The ground-state spin of Mn₉ as a fan of 7 triangles

All 9 sites are Mn²⁺ (s = 5/2). H = Σ J Sᵢ·Sⱼ over 15 bonds (model values, cm⁻¹):
J = 2 on 1–2, 1–9, 2–3, 2–9, 3–4, 3–9, 4–5, 4–9, 5–6, 5–9, 6–7, 6–9, 7–8, 7–9, 8–9
Without diagonalizing, which total spin from 1/2 to 45/2 has the least energy E(S)? M is the total Sᶻ.

Bounds are rounded outwards (lower ones down, upper ones up) unless marked “about”. Differences and the percentage come from the printed bounds.

Lieb–Mattis fails on the loop 1–2–9–1, with its 3 antiferromagnetic bonds. A best collinear state turns 2, 4, 6, 8 down and frustrates 1–9, 3–9, 5–9, 7–9, for an energy −187.5 + 2×50 = −87.5 and |M| = 5/2.

S(A) sums the spins on the sites A, and a ⊗ b → c gives the sizes of two spins and of their sum. In a coupled state Sᵢ acts as gᵢS(A) (projection theorem), with g = 1 at first. Joining A to B adds the energy K times the product S(A)·S(B), where K = Σ J gᵢgⱼ over the bonds between them:
  Align S(1,3,5,7) to 10: g = 1/4.
  Align S(2,4,6,8) to 10: g = 1/4.
  S(1,3,5,7) with S(2,4,6,8), 10 ⊗ 10 → 5: product (30 − 110 − 110)/2 = −95, K = 7×2×(1/4)×(1/4) = 0.875, energy −83.125; g scales by 1/2 and 1/2.
  S(1…8) with S₉, 5 ⊗ 5/2 → 5/2: product (8.75 − 30 − 8.75)/2 = −15, K = 8×2×(1/8) = 2, energy −30.
So min E ≤ −83.125 − 30 = −113.125, with S = 5/2. A matrix-product state certifies E(5/2) ≤ −122.64. Any sector with a lower bound above that is out.

Split H − 9M into solvable pieces, whose minima add up to a lower bound. M′ is a piece's own M:
  2 S₂·S₃ − 6M′ is least at 5/2 ⊗ 5/2 → 2: 2×(−5.75) − 6×2 = −23.5; likewise S₆·S₇
  2 S₄·S₅ − 6M′ is least at 5/2 ⊗ 5/2 → 2: 2×(−5.75) − 6×2 = −23.5
  S(1,2,9)² − 3M′ is least at spin 1/2: 0.75 − 3×(1/2) = −0.75; likewise S(7,8,9)²
  S(3,4,9)² − 3M′ is least at spin 1/2: 0.75 − 3×(1/2) = −0.75; likewise S(5,6,9)²
The pieces' fields total 3 on 1, 8; 6 + 3 = 9 on 2…7; 4×3 = 12 on 9. The field missing or in excess on single spins costs at most 2×6×(5/2) + 3×(5/2) = 37.5. Subtract the squares' s(s+1) terms, 105. The sum is −2×23.5 − 23.5 − 2×0.75 − 2×0.75 − 37.5 − 105 = −216, so at M = S, E(S) ≥ −216 + 9S. That reaches −122.64 at S ≈ 10.37, and excludes S ≥ 21/2.

A moment bound minimizes ⟨H⟩ requiring only ⟨O†O⟩ ≥ 0 for spin polynomials O of a given degree (at degree 3, scalars and vectors on connected sites), and that S² acts as S(S+1) in the moments used. Optimality adds two facts about a sector's lowest state: ⟨[H, Sᵢ·Sⱼ×Sₖ]⟩ = 0, and ⟨[O, [H, O]]⟩ ≥ 0 for O = Σ c Sᵢ·Sⱼ. Certified bounds on E(S) (costs are for S = 5/2), with a dash where one wasn't run:
S | multiplets | degree 1 (20 moments, <0.1 s) ≥ | degree 2 (366, 0.2 s) ≥ | + optimality (366, 0.4 s) ≥ | + degree 3 (2008, 7 s) ≥ | trial ≤
1/2 | 26,775 | −141.00 | −120.02 | – | – | –
3/2 | 50,904 | −144.24 | −122.37 | −122.19 | −121.71 | −121.65
5/2 | 70,146 | −146.32 | −123.52 | −123.31 | −122.73 | −122.64
7/2 | 83,000 | −147.35 | −123.50 | −123.29 | −122.63 | −122.52
9/2 | 88,900 | −147.35 | −122.44 | – | – | −121.37
11/2 | 88,200 | −146.37 | −120.38 | – | – | –
13/2 | 82,005 | −144.42 | −117.34 | – | – | –
15/2 | 71,904 | −141.51 | −113.35 | – | – | –
17/2 | 59,661 | −137.64 | −108.39 | – | – | –
19/2 | 46,920 | −132.82 | −102.46 | – | – | –
The spins not listed are already excluded.

Degree 1 removes none; degree 2 removes S = 1/2, 3/2 and 9/2 to 19/2; optimality removes none; degree 3 removes S = 7/2. E(5/2) is enclosed to 0.09 cm⁻¹ (0.073% of 122.64). So the ground state has S = 5/2, as the collinear state suggests. The lowest level of another spin lies between −122.63 + 122.64 = 0.01 and −122.52 + 122.73 = 0.21 cm⁻¹ higher. In H − hM, no higher spin crosses before h = 0.01 cm⁻¹, about 0.011 T at g = 2 (0.9337 cm⁻¹ per tesla).

Uncertified mean ⟨Sᶻᵢ⟩ at M = S = 5/2 in the last relaxation (trial state in brackets): 1.47 (1.47) on {1,8}, −0.43 (−0.43) on {2,7}, 0.82 (0.82) on {3,6}, 0.28 (0.28) on {4,5}, −1.79 (−1.79) on {9}. Over all sites they add up to M, apart from rounding.